When does the finite-range well (1 − 2r)² first bind in two dimensions, |m| = 1? Pointwise and averaged bounds

Take H = −∇² − g v(r) (ħ = 1, mass ½) in the continuum in two dimensions, with v(r) = (1 − 2r)² for r < 1 and v = 0 beyond. Bound states with |m| = 1 appear at g = g₁, g₂, …. Write the radial function at zero energy as r f, and bound g₁ by iterating from f₀ = 1. Compare the start 1 − r⁴/3, and the case of |m| = 2.

Bounds are rounded outwards (lower ones down, upper ones up), and Temple's parameter ρ is rounded down. Errors and gaps come from the printed numbers.

Let h = Gf be the bounded solution of −h″ − 3h′/r = v f on r ≤ 1 with h′(1) = −2h(1), which joins on to the radial function 1/r outside. G has a positive kernel and eigenvalues 1/gⱼ, so g₁ lies between the extremes of f/Gf for any positive f (Collatz–Wielandt). Put fₙ₊₁ = Gfₙ.

v f₀ = 1 − 4r + 4r²
f₁ = 1/12 − r²/8 + 4r³/15 − r⁴/6
f₀/f₁ has its minimum 1/(1/12) = 12 at r = 0, and has its maximum 1/(7/120) = 120/7 ≈ 17.143 at r = 1.
v f₁ = 1/12 − r/3 + 5r²/24 + 23r³/30 − 26r⁴/15 + 26r⁵/15 − 2r⁶/3
f₂ = 191/33600 − r²/96 + r³/45 − 5r⁴/576 − 23r⁵/1050 + 13r⁶/360 − 26r⁷/945 + r⁸/120
f₁/f₂ has its minimum (1/12)/(191/33600) = 2800/191 ≈ 14.660 at r = 0, and has its maximum (7/120)/(29/7560) = 441/29 ≈ 15.207 at r = 1.
v f₂ = 191/33600 − 191r/8400 + 69r²/5600 + 23r³/360 − 401r⁴/2880 + 2563r⁵/25200 + 2243r⁶/25200 − 2453r⁷/9450 + 1987r⁸/7560 − 271r⁹/1890 + r¹⁰/30
f₃ = 79043/209563200 − 191r²/268800 + 191r³/126000 − 23r⁴/44800 − 23r⁵/12600 + 401r⁶/138240 − 2563r⁷/1587600 − 2243r⁸/2016000 + 223r⁹/85050 − 1987r¹⁰/907200 + 271r¹¹/270270 − r¹²/5040
f₂/f₃ has its minimum (191/33600)/(79043/209563200) = 1191267/79043 ≈ 15.071 at r = 0, and has its maximum (29/7560)/(239159/943488000) = 3619200/239159 ≈ 15.133 at r = 1.

G is symmetric, so aᵢ₊ⱼ = ∫₀¹ r³ v fᵢ fⱼ dr depends only on i + j, and each aₖ/aₖ₊₁ is a Rayleigh quotient above g₁.
a₀ = 1/4 − 4/5 + 2/3 = 7/60 ≈ 0.1166667
a₁ = 1/48 − 1/15 + 5/144 + 23/210 − 13/60 + 26/135 − 1/15 = 29/3780 ≈ 0.007671958, a₀/a₁ = 441/29 ≈ 15.20690
a₂ = 239159/471744000 ≈ 0.0005069678, a₁/a₂ = 3619200/239159 ≈ 15.13303
a₃ ≈ 0.000033511060, a₂/a₃ ≈ 15.12837
a₄ ≈ 2.2151627×10⁻⁶, a₃/a₄ ≈ 15.12804

Temple's inequality needs a number ρ ≤ g₂. Here Tr G = ∫₀¹ r v dr/2 = 1/12 ≈ 0.083333, so g₁ ≤ a₁/a₂ ≤ 15.14 gives g₂ ≥ 1/(1/12 − 1/15.14) ≥ 57.8. With ρ = 57.8, g₁ ≥ (ρaₖ₊₁ − aₖ)/(ρaₖ₊₂ − aₖ₊₁) if the numerator is positive, and k = 0 gives about 0.326772/0.0216308. The row for fₙ gives the extremes of fₙ₋₁/fₙ, and then Temple's lower and Rayleigh's upper bound from the unrounded moments up to a₂ₙ, each pair with its relative gap.

iterate | least ratio | greatest | gap/g₁ | Temple | Rayleigh | gap/g₁
f₁ | 12.0 | 17.2 | 34% | 15.106 | 15.1331 | 0.18%
f₂ | 14.65 | 15.207 | 3.7% | 15.127916 | 15.128036 | 0.00079%
f₃ | 15.071 | 15.1331 | 0.41% | 15.12800692 | 15.12800768 | 5.0×10⁻⁶%

A validated node count gives 15.12800747 < g₁ < 15.12800749, and g₂ ≈ 166.4. Measured from the middle of that interval, the last step divided the least ratio's error by 8.4 and Rayleigh's by 140. Knowing g₂ ≥ 166 would raise Temple's bound at f₂ to 15.1280021, and cut its error from 0.00060% to 0.000036%.

Starting instead from f₀ = 1 − r⁴/3:
v f₀ = 1 − 4r + 4r² − r⁴/3 + 4r⁵/3 − 4r⁶/3
f₁ = 17/252 − r²/8 + 4r³/15 − r⁴/6 + r⁶/144 − 4r⁷/189 + r⁸/60
f₀/f₁ has its minimum 1/(17/252) = 252/17 ≈ 14.824 at r = 0, and has an interior maximum just below 16.6 at r ≈ 0.48.
v f₁ = 17/252 − 17r/63 + 73r²/504 + 23r³/30 − 26r⁴/15 + 26r⁵/15 − 95r⁶/144 − 37r⁷/756 + 122r⁸/945 − 143r⁹/945 + r¹⁰/15
f₂ = 48241/10886400 − 17r²/2016 + 17r³/945 − 73r⁴/12096 − 23r⁵/1050 + 13r⁶/360 − 26r⁷/945 + 19r⁸/2304 + 37r⁹/74844 − 61r¹⁰/56700 + r¹¹/945 − r¹²/2520
f₁/f₂ has its minimum (97/2160)/(5933/1995840) = 89628/5933 ≈ 15.107 at r = 1, and has an interior maximum just below 15.24 at r ≈ 0.18.
a₀ = 1/4 − 4/5 + 2/3 − 1/12 + 8/27 − 4/15 + 1/108 − 4/117 + 2/63 = 127/1820 ≈ 0.06978022
a₁ = 234631/50893920 ≈ 0.004610197, a₀/a₁ = 46168056/3050203 ≈ 15.13606
a₂ ≈ 0.00030473517, a₁/a₂ ≈ 15.12854
So a₁/a₂ gives g₁ ≤ 15.12854, an error of 0.0035% instead of 0.034%, and f₁/f₂ lies between 15.106 and 15.24, a gap of 0.89% instead of 3.7%.

For |m| = 2, the radial function is r²f, −h″ − 5h′/r = v f with h′(1) = −4h(1), and aᵢ₊ⱼ = ∫₀¹ r⁵ v fᵢ fⱼ dr. From f₀ = 1:
v f₀ = 1 − 4r + 4r²
f₁ = 1/24 − r²/12 + 4r³/21 − r⁴/8
f₀/f₁ has its minimum 1/(1/24) = 24 at r = 0, and has its maximum 1/(1/42) = 42 at r = 1.
v f₁ = 1/24 − r/6 + r²/12 + 11r³/21 − 205r⁴/168 + 53r⁵/42 − r⁶/2
f₂ = 31/23520 − r²/288 + r³/126 − r⁴/384 − 11r⁵/945 + 41r⁶/2016 − 53r⁷/3234 + r⁸/192
f₁/f₂ has its minimum (1/24)/(31/23520) = 980/31 ≈ 31.613 at r = 0, and has its maximum (1/42)/(185/266112) = 6336/185 ≈ 34.249 at r = 1.
a₀ = 1/6 − 4/7 + 1/2 = 2/21 ≈ 0.09523810
a₁ = 1/144 − 1/42 + 1/96 + 11/189 − 41/336 + 53/462 − 1/24 = 185/66528 ≈ 0.002780784, a₀/a₁ = 6336/185 ≈ 34.24865
a₂ = 418793/5085400320 ≈ 0.00008235202, a₁/a₂ = 14141400/418793 ≈ 33.76704
a₃ ≈ 2.4423809×10⁻⁶, a₂/a₃ ≈ 33.71793
a₄ ≈ 7.2447525×10⁻⁸, a₃/a₄ ≈ 33.71241
Tr G = 1/24 ≈ 0.041667 and g₁ ≤ a₁/a₂ ≤ 33.77 allow ρ = 82.9. Temple's quotient at f₂ is about 0.0001201214/(3.563519×10⁻⁶), so the moments give 33.7086 ≤ g₁ ≤ 33.71242, while f₁/f₂ lies between 31.6 and 34.25. These gaps are 0.011% and 7.9% of the node count's g₁ ≈ 33.71.